Choosing among the T1 and T2′ conditions

Example 1: CoH₄⁻ (singlet), in 6-31G

CoH₄⁻, tetrahedral at the metal. Its nuclei are fixed at these points, in Å:
Co 0 0 0
H2 0.895 0.895 −0.895
H3 −0.895 −0.895 −0.895
H4 0.895 −0.895 0.895
H5 −0.895 0.895 0.895
We keep 14 electrons in 26 localized RHF/6-31G orbitals, and freeze 18 core electrons. Filled in Hartree–Fock: 1 = dz²(Co), 2 = dx²−y²(Co), 3 = dxy(Co), 4 = σ(Co–H2), 5 = σ(Co–H3), 6 = σ(Co–H4), 7 = σ(Co–H5). Empty: 8 = dyz(Co), 9 = dxz(Co), 10 = s(Co). Outer (empty, and beyond the valence shells): 11–22 = s, px, py, pz, px′, py′, pz′, dxy, dyz, dz², dxz, dx²−y² on Co; 23 = s on H2; 24 = s on H3; 25 = s on H4; 26 = s on H5.

H is the Hamiltonian in these orbitals, defined by its integrals rounded to doubles, and E₀ is its lowest singlet energy, in this finite basis and not the continuum. Energies are in millihartree, measured from the Hartree–Fock energy, rounded to −1383.18817 hartree. Hartree–Fock means the solution that our iterations reach, which need not be the lowest. Bounds are proved, rounding errors included, and other numbers are only computed. The bounds are rounded outwards, and the windows between them come from the printed numbers. A solve can stop short of its optimum, usually by under 0.1 millihartree, so two solves of the same program can differ slightly.

A lower bound L comes from a semidefinite program that writes H − L as a sum of squares, plus terms that vanish at this electron number and spin. The P, Q and G conditions supply the squares O†O in which O is a sum of terms a_p a_q (P), of terms a†_p a†_q (Q), or of terms a†_p a_q and a constant (G). The T2′ condition supplies (C + u)†(C + u) + (C + v)(C + v)†, whose three-body parts cancel. Here C is a sum of cubic terms a†_p a_q a_r, and u and v are sums of single annihilators. The T1 condition supplies C†C + CC† with C a sum of terms a_p a_q a_r. For a singlet, T1 and T2′ each split by the spin of C, into a doublet and a quartet part. The quartet part of T2′ has no u or v, so it is plain T2. The dual program minimizes the energy over one- and two-electron density matrices that give the vanishing terms a zero mean and no allowed square a negative one. No real state need have these relaxed density matrices. A square's mean is a quadratic form in its coefficients, so each condition says that this form's matrix has no negative eigenvalue. To write it, we normal-order the terms with respect to Hartree–Fock, and count distinct products of spin-orbital operators as orthonormal.

An upper bound comes from a trial state, for which we try two or more choices of orbitals and starting point, suggested by a rough solve with the whole T2′ doublet, and keep the most promising. Apart from the bound, we compute the state's second-order perturbation correction, from a random sample of its terms if there are too many to sum.

A selected-CI trial state of about 500,000 determinants in natural orbitals gives E₀ ≤ −301.5, and second-order perturbation theory would lower its energy by 11.1. P, Q and G give E₀ ≥ −465.1, so the window between the bounds is 163.6 wide.

P, Q, G and the whole T2′ doublet give E₀ ≥ −333.7, a window of 32.2. All of T1 and the T2 quartet add less than 0.1 to that.

In full, the cubic conditions have 5850 rows (T1 doublet), 2600 rows (T1 quartet), 17576 rows (T2′ doublet) and 8450 rows (T2 quartet), one for each independent cubic term. We now start again without them, and add only some at a time, chosen by where their three orbital indices lie. Each round tries several additions, and keeps the one that gains most per new row. We stop after nine rounds, or sooner if we have fewer than four additions to try, or if what is left to gain is under 3% of the rise from our first bound to the whole T2′ doublet's. The sets of orbitals are these.
set | what it holds | orbitals
occupied | the filled orbitals | 1–7
empty | the empty orbitals | 8–26
valence | the valence orbitals | 1–10
correlated | the orbitals whose occupation changes most in the trial state | 3–9

Before trying a change, we find the lowest and the fifth-lowest eigenvalue of the enlarged matrix at the present relaxed density matrices, in thousandths. A negative eigenvalue is a violation, and any above −0.05 is shown as 0.

For each cubic condition we consider all its rows, those with a repeated index, and those with at least one, two or three indices in each set. A round's candidates are the ones that would add at least 20 rows and at least 25% to our cubic rows, with only one of each size for each condition. If there are more than nine, we make a quick estimate of the lowest eigenvalue with each, and try the six with the lowest ratio of that to √(new rows), and three others at random.

Round 1. We try 9 of the 43 candidates.
addition | new rows | lowest eigenvalue | fifth
(a) T1 doublet, all three indices in the empty set | 2280 | 0 | 0
(b) T1 doublet, all three indices in the valence set | 330 | −52.3 | −3.2
(c) T1 quartet, at least two indices in the valence set | 840 | −16.2 | −12.4
(d) T2′ doublet, at least two indices in the correlated set | 3136 | −148.0 | −101.1
(e) T2′ doublet, all three indices in the valence set | 1000 | −145.5 | −85.8
(f) T2′ doublet, at least two indices in the valence set | 5800 | −185.6 | −114.5
(g) T2′ doublet, at least one index in the valence set | 13480 | −191.1 | −120.4
(h) T2 quartet, at least two indices in the correlated set | 1477 | −104.0 | −23.9
(i) T2 quartet, all three indices in the valence set | 450 | −64.5 | −20.0
Gains (here and below, from the unrounded bounds), largest first: (g) 129, (f) 107, (d) 41.5, (e) 26.7, (h) 5.5, (c) 4.4, (i) 3.2, (b) 0.56, (a) 0.00.
We add (e), which gives E₀ ≥ −438.4, a window of 136.9.

Round 2, with 1000 rows of T2′ doublet. We try 9 of the 36 candidates.
addition | new rows | lowest eigenvalue | fifth
(a) T1 quartet, at least two indices in the correlated set | 434 | −13.5 | −7.1
(b) T2′ doublet, at least two indices in the correlated set | 2352 | −31.8 | −21.3
(c) T2′ doublet, at least one index in the correlated set | 9744 | −63.0 | −39.3
(d) T2′ doublet, at least two indices in the empty set | 14224 | −55.5 | −33.3
(e) T2′ doublet, in full | 16576 | −67.2 | −45.7
(f) T2′ doublet, at least two indices in the valence set | 4800 | −40.5 | −29.8
(g) T2′ doublet, at least one index in the valence set | 12480 | −66.7 | −44.6
(h) T2 quartet, all three indices in the empty set | 3249 | −0.2 | −0.1
(i) T2 quartet, a repeated index | 650 | −1.6 | −0.1
Gains, largest first: (e) 104, (g) 102, (c) 82.6, (f) 80.6, (d) 68.3, (b) 35.8, (a) 0.92, (i) 0.31, (h) 0.01.
We add (f), which gives E₀ ≥ −357.7, a window of 56.2.

Round 3, with 5800 rows of T2′ doublet. We try 9 of the 24 candidates.
addition | new rows | lowest eigenvalue | fifth
(a) T1 doublet, at least one index in the correlated set | 3570 | −2.5 | −1.1
(b) T1 doublet, at least one index in the empty set | 5738 | −4.6 | −2.8
(c) T1 quartet, at least one index in the correlated set | 1631 | −5.2 | −2.9
(d) T1 quartet, at least one index in the empty set | 2565 | −5.3 | −2.9
(e) T1 quartet, at least one index in the valence set | 2040 | −5.3 | −2.9
(f) T2′ doublet, at least one index in the correlated set | 5376 | −8.9 | −5.4
(g) T2′ doublet, in full | 11776 | −11.6 | −8.7
(h) T2′ doublet, at least one index in the valence set | 7680 | −9.4 | −8.0
(i) T2 quartet, in full | 8450 | −0.7 | −0.4
Gains, largest first: (g) 24.0, (h) 21.5, (f) 17.9, (b) 2.3, (a) 0.36, (d) 0.36, (c) 0.35, (e) 0.35, (i) 0.08.
We add (f), which gives E₀ ≥ −339.8, a window of 38.3.

Round 4, with 11176 rows of T2′ doublet. We try 9 of the 13 candidates.
addition | new rows | lowest eigenvalue | fifth
(a) T1 doublet, at least one index in the correlated set | 3570 | −0.9 | −0.5
(b) T1 doublet, at least two indices in the empty set | 4807 | 0 | 0
(c) T1 doublet, at least one index in the empty set | 5738 | −1.8 | −1.4
(d) T1 doublet, at least one index in the valence set | 4490 | −1.4 | −1.2
(e) T1 doublet, in full | 5850 | −1.9 | −1.7
(f) T2′ doublet, all three indices in the empty set | 4864 | −1.5 | −1.1
(g) T2′ doublet, in full | 6400 | −3.4 | −2.6
(h) T2 quartet, at least two indices in the empty set | 6973 | −0.4 | −0.2
(i) T2 quartet, at least one index in the valence set | 6530 | −0.2 | −0.2
Gains, largest first: (g) 6.1, (f) 3.4, (e) 1.1, (a) 0.01, (b) 0.01, (d) 0.01, (h) 0.01, (i) 0.01, (c) 0.00.
We add (g), which gives E₀ ≥ −333.7, a window of 32.2.

Example 2: H₁₀²⁺ as a flat ring with equal angles and spacing 1.55 Å (singlet), in 6-31G

The definitions and methods carry over from above, with every symbol now referring to this example.

H₁₀²⁺, as a flat ring with equal angles and spacing 1.55 Å. Its nuclei are fixed at these points, in Å:
H1 2.508 0 0
H2 2.029 1.474 0
H3 0.775 2.385 0
H4 −0.775 2.385 0
H5 −2.029 1.474 0
H6 −2.508 0 0
H7 −2.029 −1.474 0
H8 −0.775 −2.385 0
H9 0.775 −2.385 0
H10 2.029 −1.474 0
We keep all 8 electrons in 20 localized RHF/6-31G orbitals. Filled in Hartree–Fock: 1 = σ(H2–H1–H10), 2 = σ(H3–H4), 3 = σ(H5–H6–H7), 4 = σ(H8–H9). Empty: 5 = σ*(H1–H2), 6 = σ*(H1–H10), 7 = σ*(H3–H4), 8 = σ*(H5–H6), 9 = σ*(H6–H7), 10 = σ*(H8–H9). Outer (empty, and beyond the valence shells): 11 = s on H1; 12 = s on H2; 13 = s on H3; 14 = s on H4; 15 = s on H5; 16 = s on H6; 17 = s on H7; 18 = s on H8; 19 = s on H9; 20 = s on H10.

Energies are in millihartree, measured from the Hartree–Fock energy, rounded to −4.05410 hartree.

A selected-CI trial state of about 1 million determinants in natural orbitals gives E₀ ≤ −242.9, and second-order perturbation theory would lower its energy by 0.01. P, Q and G give E₀ ≥ −331.8, so the window between the bounds is 88.9 wide.

P, Q, G and the whole T2′ doublet give E₀ ≥ −275.9, a window of 33.0. With all of T1 and the T2 quartet as well, E₀ ≥ −272.5, a window of 29.6.

In full, the cubic conditions have 2660 rows (T1 doublet), 1140 rows (T1 quartet), 8000 rows (T2′ doublet) and 3800 rows (T2 quartet), one for each independent cubic term. The sets of orbitals are these.
set | what it holds | orbitals
occupied | the filled orbitals | 1–4
valence | the valence orbitals | 1–10
empty | the empty orbitals | 5–20
correlated | the orbitals whose occupation changes most in the trial state | 1–6, 8, 9

Round 1. We try 9 of the 54 candidates.
addition | new rows | lowest eigenvalue | fifth
(a) T1 doublet, all three indices in the valence set | 330 | −58.9 | −43.2
(b) T1 quartet, all three indices in the valence set | 120 | −51.5 | −31.0
(c) T2′ doublet, all three indices in the occupied set | 64 | −28.1 | −1.2
(d) T2′ doublet, all three indices in the valence set | 1000 | −126.1 | −84.7
(e) T2′ doublet, all three indices in the empty set | 4096 | −15.2 | −0.5
(f) T2′ doublet, all three indices in the correlated set | 512 | −82.1 | −55.2
(g) T2 quartet, at least two indices in the empty set | 3424 | −46.2 | −26.7
(h) T2 quartet, all three indices in the correlated set | 224 | −50.2 | −33.0
(i) T2 quartet, at least two indices in the correlated set | 1328 | −68.9 | −46.6
Gains (here and below, from the unrounded bounds), largest first: (d) 48.4, (a) 27.1, (i) 16.1, (f) 14.4, (g) 8.5, (h) 5.7, (b) 5.6, (c) 0.25, (e) 0.01.
We add (a), which gives E₀ ≥ −304.7, a window of 61.8.

Round 2, with 330 rows of T1 doublet. We try 9 of the 47 candidates.
addition | new rows | lowest eigenvalue | fifth
(a) T1 doublet, at least one index in the correlated set | 1760 | −3.0 | −2.7
(b) T1 quartet, all three indices in the valence set | 120 | −35.3 | −9.5
(c) T1 quartet, at least two indices in the valence set | 570 | −36.5 | −10.5
(d) T1 quartet, at least two indices in the correlated set | 392 | −32.9 | −6.2
(e) T2′ doublet, at least one index in the occupied set | 3904 | −61.2 | −31.9
(f) T2′ doublet, all three indices in the valence set | 1000 | −63.2 | −52.9
(g) T2′ doublet, all three indices in the correlated set | 512 | −35.4 | −21.4
(h) T2 quartet, all three indices in the empty set | 1920 | −2.0 | 0
(i) T2 quartet, all three indices in the correlated set | 224 | −23.4 | −10.3
Gains, largest first: (f) 24.3, (e) 18.4, (g) 3.8, (a) 3.4, (c) 2.1, (b) 2.0, (d) 1.6, (i) 1.3, (h) 0.00.
We add (f), which gives E₀ ≥ −280.4, a window of 37.5.

Round 3, with 330 rows of T1 doublet and 1000 rows of T2′ doublet. We try 9 of the 39 candidates.
addition | new rows | lowest eigenvalue | fifth
(a) T1 doublet, in full | 2330 | −2.9 | −2.4
(b) T1 quartet, at least one index in the occupied set | 580 | −2.4 | 0
(c) T1 quartet, at least two indices in the valence set | 570 | −2.7 | 0
(d) T1 quartet, at least one index in the valence set | 1020 | −2.8 | 0
(e) T1 quartet, at least one index in the empty set | 1136 | −2.7 | 0
(f) T1 quartet, at least one index in the correlated set | 920 | −2.7 | 0
(g) T1 quartet, in full | 1140 | −2.8 | 0
(h) T2′ doublet, at least one index in the occupied set | 3120 | −3.5 | −1.9
(i) T2 quartet, in full | 3800 | −0.9 | −0.2
Gains, largest first: (h) 5.0, (a) 2.0, (f) 0.01, (b) 0.00, (c) 0.00, (d) 0.00, (e) 0.00, (g) 0.00, (i) 0.00.
We add (h), which gives E₀ ≥ −275.4, a window of 32.5.

Round 4, with 330 rows of T1 doublet and 4120 rows of T2′ doublet. We try 9 of the 19 candidates.
addition | new rows | lowest eigenvalue | fifth
(a) T1 doublet, at least one index in the valence set | 2000 | −1.8 | −1.4
(b) T1 doublet, all three indices in the empty set | 1290 | −1.0 | −0.7
(c) T1 doublet, at least two indices in the empty set | 2170 | −1.7 | −1.4
(d) T1 doublet, in full | 2330 | −1.8 | −1.4
(e) T1 doublet, at least one index in the correlated set | 1760 | −1.8 | −1.4
(f) T2′ doublet, at least one index in the correlated set | 2160 | −0.6 | −0.4
(g) T2 quartet, at least one index in the occupied set | 1880 | 0 | 0
(h) T2 quartet, all three indices in the empty set | 1920 | 0 | 0
(i) T2 quartet, at least two indices in the correlated set | 1328 | 0 | 0
Gains, largest first: (f) 1.6, (a) 1.1, (d) 1.1, (c) 1.0, (e) 1.0, (b) 0.57, (g) 0.00, (h) 0.00, (i) 0.00.
We add (f), which gives E₀ ≥ −273.8, a window of 30.9.

Example 3: germylene with its H2–Ge–H3 angle at 105°, in 6-31G

The definitions and methods carry over from above, with every symbol now referring to this example.

Germylene (GeH₂, SMILES [GeH2]), with its H2–Ge–H3 angle set to 105°. Its nuclei are fixed at these points, in Å:
Ge 0 0 0.058
H2 0 −1.275 −0.921
H3 0 1.275 −0.921
We keep 6 electrons in 17 localized RHF/6-31G orbitals, and freeze 28 core electrons. Filled in Hartree–Fock: 1 = sp(Ge), 2 = σ(Ge–H2), 3 = σ(Ge–H3). Empty: 4 = px(Ge), 5 = σ*(Ge–H2), 6 = σ*(Ge–H3). Outer (empty, and beyond the valence shells): 7–15 = s, px, py, pz, dxy, dyz, dz², dxz, dx²−y² on Ge; 16 = s on H2; 17 = s on H3.

Energies are in millihartree, measured from the Hartree–Fock energy, rounded to −2076.12056 hartree.

A selected-CI trial state of about 20,000 determinants in natural orbitals gives E₀ ≤ −65.39, and second-order perturbation theory would lower its energy by less than 0.01. P, Q and G give E₀ ≥ −75.76, so the window between the bounds is 10.37 wide.

P, Q, G and the whole T2′ doublet give E₀ ≥ −65.62, a window of 0.23. All of T1 and the T2 quartet add less than 0.01 to that.

In full, the cubic conditions have 1632 rows (T1 doublet), 680 rows (T1 quartet), 4913 rows (T2′ doublet) and 2312 rows (T2 quartet), one for each independent cubic term. The sets of orbitals are these.
set | what it holds | orbitals
occupied | the filled orbitals | 1–3
empty | the empty orbitals | 4–17
valence | the valence orbitals | 1–6

Round 1. We try 9 of the 40 candidates.
addition | new rows | lowest eigenvalue | fifth
(a) T1 doublet, all three indices in the valence set | 70 | −8.8 | −4.1
(b) T1 quartet, at least two indices in the occupied set | 43 | −3.8 | 0
(c) T1 quartet, all three indices in the valence set | 20 | −3.7 | 0
(d) T1 quartet, at least one index in the valence set | 515 | −4.1 | −0.6
(e) T2′ doublet, at least two indices in the occupied set | 405 | −9.6 | −6.3
(f) T2′ doublet, at least two indices in the empty set | 4508 | −11.2 | −7.3
(g) T2′ doublet, all three indices in the valence set | 216 | −13.9 | −11.1
(h) T2 quartet, all three indices in the valence set | 90 | −6.1 | −4.4
(i) T2 quartet, a repeated index | 272 | −2.0 | −0.2
Gains (here and below, from the unrounded bounds), largest first: (f) 7.2, (e) 5.0, (g) 3.7, (h) 2.1, (a) 1.2, (d) 0.37, (b) 0.27, (c) 0.24, (i) 0.22.
We add (h), which gives E₀ ≥ −73.69, a window of 8.30.

Round 2, with 90 rows of T2 quartet. We try 9 of the 37 candidates.
addition | new rows | lowest eigenvalue | fifth
(a) T1 quartet, at least two indices in the occupied set | 43 | −0.2 | 0
(b) T1 quartet, at least one index in the valence set | 515 | −0.6 | 0
(c) T2′ doublet, at least two indices in the occupied set | 405 | −5.6 | −2.6
(d) T2′ doublet, at least one index in the occupied set | 2169 | −13.4 | −6.6
(e) T2′ doublet, all three indices in the valence set | 216 | −5.3 | −3.0
(f) T2′ doublet, at least two indices in the valence set | 1404 | −11.6 | −6.6
(g) T2′ doublet, at least one index in the valence set | 3582 | −13.8 | −7.8
(h) T2′ doublet, a repeated index | 833 | −6.0 | −1.8
(i) T2 quartet, in full | 2222 | −3.3 | −2.4
Gains, largest first: (g) 8.0, (d) 7.7, (f) 6.4, (i) 3.8, (c) 3.1, (h) 1.8, (e) 1.6, (b) 0.01, (a) 0.00.
We add (c), which gives E₀ ≥ −70.61, a window of 5.22.

Round 3, with 90 rows of T2 quartet and 405 rows of T2′ doublet. We try 9 of the 30 candidates.
addition | new rows | lowest eigenvalue | fifth
(a) T1 doublet, at least two indices in the occupied set | 134 | 0 | 0
(b) T1 doublet, at least one index in the occupied set | 722 | −0.3 | 0
(c) T1 doublet, at least two indices in the empty set | 1498 | 0 | 0
(d) T1 doublet, at least one index in the valence set | 1192 | −2.4 | −0.7
(e) T2′ doublet, at least one index in the occupied set | 1764 | −8.1 | −2.6
(f) T2′ doublet, in full | 4508 | −9.0 | −4.0
(g) T2′ doublet, at least two indices in the valence set | 999 | −7.1 | −3.0
(h) T2′ doublet, at least one index in the valence set | 3177 | −9.0 | −4.0
(i) T2′ doublet, a repeated index | 686 | −3.3 | −1.9
Gains, largest first: (f) 5.0, (h) 5.0, (e) 4.6, (g) 3.3, (i) 1.8, (d) 0.66, (a) 0.00, (b) 0.00, (c) 0.00.
We add (g), which gives E₀ ≥ −67.32, a window of 1.93.

Round 4, with 90 rows of T2 quartet and 1404 rows of T2′ doublet. We try 9 of the 22 candidates.
addition | new rows | lowest eigenvalue | fifth
(a) T1 doublet, at least one index in the empty set | 1624 | −1.7 | −0.4
(b) T1 doublet, at least one index in the valence set | 1192 | −1.7 | −0.2
(c) T1 doublet, in full | 1632 | −1.7 | −0.4
(d) T2′ doublet, at least one index in the occupied set | 1089 | −2.4 | −0.4
(e) T2′ doublet, all three indices in the empty set | 2420 | −0.8 | −0.4
(f) T2′ doublet, at least one index in the valence set | 2178 | −2.4 | −0.7
(g) T2′ doublet, a repeated index | 539 | −1.3 | −0.2
(h) T2 quartet, at least one index in the occupied set | 957 | −0.1 | 0
(i) T2 quartet, at least one index in the valence set | 1617 | −0.2 | −0.1
Gains, largest first: (f) 1.7, (d) 1.5, (g) 0.91, (e) 0.66, (c) 0.33, (a) 0.31, (b) 0.22, (h) 0.00, (i) 0.00.
We add (g), which gives E₀ ≥ −66.41, a window of 1.02.

Round 5, with 90 rows of T2 quartet and 1943 rows of T2′ doublet. We try 9 of the 19 candidates.
addition | new rows | lowest eigenvalue | fifth
(a) T1 doublet, at least one index in the occupied set | 722 | 0 | 0
(b) T1 doublet, all three indices in the empty set | 910 | 0 | 0
(c) T1 doublet, at least one index in the empty set | 1624 | −0.6 | −0.1
(d) T1 doublet, at least one index in the valence set | 1192 | −0.6 | 0
(e) T1 doublet, in full | 1632 | −0.6 | −0.1
(f) T1 quartet, at least one index in the valence set | 515 | 0 | 0
(g) T2′ doublet, at least one index in the occupied set | 990 | −1.1 | −0.1
(h) T2′ doublet, at least one index in the valence set | 1980 | −1.1 | −0.3
(i) T2′ doublet, in full | 2970 | −1.1 | −0.3
Gains, largest first: (i) 0.79, (h) 0.78, (g) 0.68, (e) 0.09, (c) 0.08, (d) 0.01, (a) 0.00, (b) 0.00, (f) 0.00.
We add (g), which gives E₀ ≥ −65.73, a window of 0.34.